Free energy of the Ising model with couplings of both signs in a field on the medial bow-tie lattice with two types of bond

The infinite medial bow-tie lattice has sites A to E in each cell (x,y). With a bare letter meaning cell 0, the bonds of type 1 are the translates of A–B, A–C, A–D(0,−1), A–E(0,−1), B–C(−1,0), B–D, C–E and D–E(−1,0); those of type 2 are the translates of B–C and D–E. Each site has a spin + or −, and δᵢⱼ is 1 for equal spins and 0 otherwise, while uᵢ is 1 for + and 0 for −. The Boltzmann weight has a factor (6/5)^δᵢⱼ for each bond of type 1, (1/10)^δᵢⱼ for each bond of type 2 and 2^uᵢ for each site. Up to a shift of the energy's zero, that is H = −ΣJσᵢσⱼ − hΣσᵢ with βJ₁ = 0.091, βJ₂ = −1.151 and βh = 0.347. Z sums these weights on a box of N sites with free boundaries. Bound p = lim (ln Z)/N, which is −βf per site.

Bounds are rounded outwards (lower ones down, upper ones up). Gaps and percentages come from the printed numbers.

Label sublattices by x mod 2, and give the states +, − independent probabilities (9/13, 4/13) on A; (11/12, 1/12) on B₀, C₁, D₀ and E₁; (1/5, 4/5) on B₁, C₀, D₁ and E₀. By Gibbs–Bogoliubov, p is at least any state's entropy plus its mean log weight, here 0.43834 + 1.02884 ln(6/5) + (1/10) ln(1/10) + 0.58513 ln 2, so p ≥ 0.8012.

Order the sites by y, then x, then letter, and write the weight as a product of one factor W per site, which depends on that site and on a few earlier ones, its shield. Summing over the last site turns its W into a number R(shield), and so on backwards, so each site multiplies Z by between min R and max R. Moving a positive factor from some sites in one W to their translates in another leaves p unchanged, and can make R more even. Each site is numbered 0, and its shield 1, 2, … is the first k of its list.
A: E(0,−1), D(0,−1), C(−1,0), E(−1,0), D(1,−1), E(1,−1), D(2,−1), E(2,−1)
B: A, C(−1,0), E(−1,0), D(1,−1), E(1,−1), D(2,−1), E(2,−1), D(−1,0)
C: B, A, E(−1,0), D(1,−1), E(1,−1), D(2,−1), E(2,−1), D(3,−1)
D: B, E(−1,0), C, D(1,−1), E(1,−1), D(−1,0), D(2,−1), E(2,−1)
E: D, C, D(1,−1), E(1,−1), D(2,−1), E(2,−1), D(−1,0), E(−1,0)

With nothing moved, only the sites that interact with site 0 matter.
A: W = (6/5)^(δ₀₁ + δ₀₂) · 2^u₀, so R(++) = 72/25 + 1 = 97/25, R(+−) = R(−+) = 12/5 + 6/5 = 18/5, R(−−) = 2 + 36/25 = 86/25.
B: W = (6/5)^(δ₀₁ + δ₀₂) · 2^u₀, so R(++) = 72/25 + 1 = 97/25, R(+−) = R(−+) = 12/5 + 6/5 = 18/5, R(−−) = 2 + 36/25 = 86/25.
C: W = (6/5)^δ₀₂ · (1/10)^δ₀₁ · 2^u₀, so R(++) = 6/25 + 1 = 31/25, R(+−) = 1/5 + 6/5 = 7/5, R(−+) = 12/5 + 1/10 = 5/2, R(−−) = 2 + 3/25 = 53/25.
D: W = (6/5)^(δ₀₁ + δ₀₂) · 2^u₀, so R(++) = 72/25 + 1 = 97/25, R(+−) = R(−+) = 12/5 + 6/5 = 18/5, R(−−) = 2 + 36/25 = 86/25.
E: W = (6/5)^δ₀₂ · (1/10)^δ₀₁ · 2^u₀, so R(++) = 6/25 + 1 = 31/25, R(+−) = 1/5 + 6/5 = 7/5, R(−+) = 12/5 + 1/10 = 5/2, R(−−) = 2 + 3/25 = 53/25.
Hence 86/25 × 86/25 × 31/25 × 86/25 × 31/25 ≤ e^(5p) ≤ 97/25 × 97/25 × 5/2 × 97/25 × 5/2, and 0.827 ≤ p ≤ 1.181.

At k = 2, move factors from 1,2 of A to 0,1 of E; 1,2 of C to 0,1 of B; 2 of A to 0 of D; 1 of A to 0 of E; 2 of C to 0 of A; 1 of C to 0 of B; 2 of E to 0 of C and 1 of E to 0 of D.
A: W = (6/5)^(δ₀₁ + δ₀₂) · 2^u₀ · (61/62)^δ₁₂ · (15/16)^(u₁ + u₂) · (42/41)^u₀, so R(++) = 2.551 + 0.865 = 3.416, R(+−) = R(−+) = 2.305 + 1.125 = 3.430, R(−−) = 2.016 + 1.417 = 3.433.
B: W = (6/5)^(δ₀₁ + δ₀₂) · 2^u₀ · (13/15)^δ₀₁ · (9/16)^u₀, so R(++) = 1.404 + 1 = 2.404, R(+−) = 1.170 + 1.200 = 2.370, R(−+) = 1.350 + 1.040 = 2.390, R(−−) = 1.125 + 1.248 = 2.373.
C: W = (6/5)^δ₀₂ · (1/10)^δ₀₁ · 2^u₀ · (15/13)^δ₁₂ · (41/42)^u₂ · (16/9)^u₁ · (39/38)^u₀, so R(++) = 0.4932 + 2.0024 ≈ 2.496, R(+−) = 0.365 + 2.133 = 2.498, R(−+) = 2.4045 + 0.0976 ≈ 2.502, R(−−) = 2.3684 + 0.1385 ≈ 2.507.
D: W = (6/5)^(δ₀₁ + δ₀₂) · 2^u₀ · (16/15)^u₀ · (6/11)^u₀, so R(++) = 1.676 + 1 = 2.676, R(+−) = R(−+) = 1.396 + 1.200 = 2.596, R(−−) = 1.164 + 1.440 = 2.604.
E: W = (6/5)^δ₀₂ · (1/10)^δ₀₁ · 2^u₀ · (62/61)^δ₀₁ · (16/15)^u₀ · (38/39)^u₂ · (11/6)^u₁, so R(++) = 0.465 + 1.786 = 2.251, R(+−) = 0.398 + 2.200 = 2.598, R(−+) = 2.494 + 0.099 = 2.593, R(−−) = 2.133 + 0.122 = 2.255.
Hence, rounding outwards, 3.415 × 2.370 × 2.495 × 2.596 × 2.251 ≤ e^(5p) ≤ 3.433 × 2.404 × 2.507 × 2.676 × 2.598, and 0.954 ≤ p ≤ 0.994.

At k = 5, move factors from 1,2 of A to 0,1 of E; 1,2 of C to 0,1 of B; 1,2 of E to 0,3 of D; 2 of A to 0 of D; 1 of A to 0 of E; 2 of C to 0 of A; 1 of C to 0 of B; 2 of E to 0 of C and 1 of E to 0 of D.
A: W = (6/5)^(δ₀₁ + δ₀₂) · 2^u₀ · (67/68)^δ₁₂ · (31/33)^(u₁ + u₂) · (45/44)^u₀, so R(+++++) = R(++++−) = R(+++−+) = R(+++−−) = R(++−++) = R(++−+−) = R(++−−+) = R(++−−−) = 2.5610 + 0.8695 ≈ 3.431, R(−−+++) = R(−−++−) = R(−−+−+) = R(−−+−−) = R(−−−++) = R(−−−+−) = R(−−−−+) = R(−−−−−) = 2.015 + 1.419 = 3.434, and otherwise R = 3.433.
B: W = (6/5)^(δ₀₁ + δ₀₂) · 2^u₀ · (13/15)^δ₀₁ · (9/16)^u₀. The 32 sums run from R(+−+++) = 1.170 + 1.200 = 2.370 to R(+++++) = 1.404 + 1 = 2.404.
C: W = (6/5)^δ₀₂ · (1/10)^δ₀₁ · 2^u₀ · (15/13)^δ₁₂ · (44/45)^u₂ · (16/9)^u₁ · (42/41)^u₀. The 32 sums run from R(+−+++) = 0.3642 + 2.1333 ≈ 2.498 to R(−−+++) = 2.364 + 0.138 = 2.502.
D: W = (6/5)^(δ₀₁ + δ₀₂) · 2^u₀ · (33/38)^δ₀₃ · (33/31)^u₀ · (6/11)^u₀. The 32 sums run from R(+−+++) = 1.210 + 1.200 = 2.410 to R(++−++) = 1.6723 + 0.8684 ≈ 2.541.
E: W = (6/5)^δ₀₂ · (1/10)^δ₀₁ · 2^u₀ · (68/67)^δ₀₁ · (38/33)^δ₁₂ · (33/31)^u₀ · (41/42)^u₂ · (11/6)^u₁. The 32 sums run from R(−−+++) = 2.452 + 0.140 = 2.592 to R(+−+++) = 0.396 + 2.200 = 2.596.
Hence, rounding outwards, 3.430 × 2.370 × 2.497 × 2.410 × 2.591 ≤ e^(5p) ≤ 3.435 × 2.404 × 2.503 × 2.541 × 2.597, and 0.968 ≤ p ≤ 0.984.

Next, arbitrary moved factors are optimized for each side separately, the lower one by a local search. The upper bound is then the Markov entropy decomposition, which replaces the entropy per site by that of a site given its shield. Gaps are relative to Δ = p − 0.7251, the gain over uniformly random states, which is 0.249 at the midpoint of the best bounds.
k | shield states | p ≥ | p ≤ | gap/Δ | time
2 | 20 | 0.958 | 0.988 | 12% | 0.1 s
3 | 40 | 0.974304 | 0.974326 | 0.0088% | 0.1 s
4 | 80 | 0.974308 | 0.974322 | 0.0056% | 0.1 s
5 | 160 | 0.9743145 | 0.9743159 | 0.00056% | 0.2 s
6 | 320 | 0.9743146 | 0.9743158 | 0.00048% | 0.3 s
7 | 640 | 0.97431506 | 0.97431531 | 0.00010% | 0.5 s
8 | 1,280 | 0.974315143 | 0.974315234 | 3.7×10⁻⁵% | 2 s

The Bethe approximation, 0.9756, lies 0.52% of Δ above the best upper bound. At k = 6, the upper bound is 1.181 with nothing moved, 1.0007 with one-site factors, 0.9743312 with pairs and 0.9743158 with triples, as with all factors.

The local distribution that attains the k = 8 upper bound has, uncertified, ⟨δᵢⱼ⟩ = 0.542 on type 1, ⟨δᵢⱼ⟩ = 0.117 on type 2 and ⟨uᵢ⟩ = 0.566, against 0.643, 0.250 and 0.585 in the product state. With the weight 2^(uᵢ) changed to w^(uᵢ), the bounds on p are these.
w | product state ≥ | k = 6 ≥ | k = 6 ≤
5/4 | 0.540 | 0.71885508 | 0.71885597
3/2 | 0.638 | 0.81544461 | 0.81544555
5/3 | 0.696 | 0.87270628 | 0.87270726
2 | 0.801 | 0.9743146 | 0.9743158
5/2 | 0.934 | 1.1030783 | 1.1030795
3 | 1.049 | 1.2119623 | 1.2119636
5 | 1.396 | 1.5355042 | 1.5355057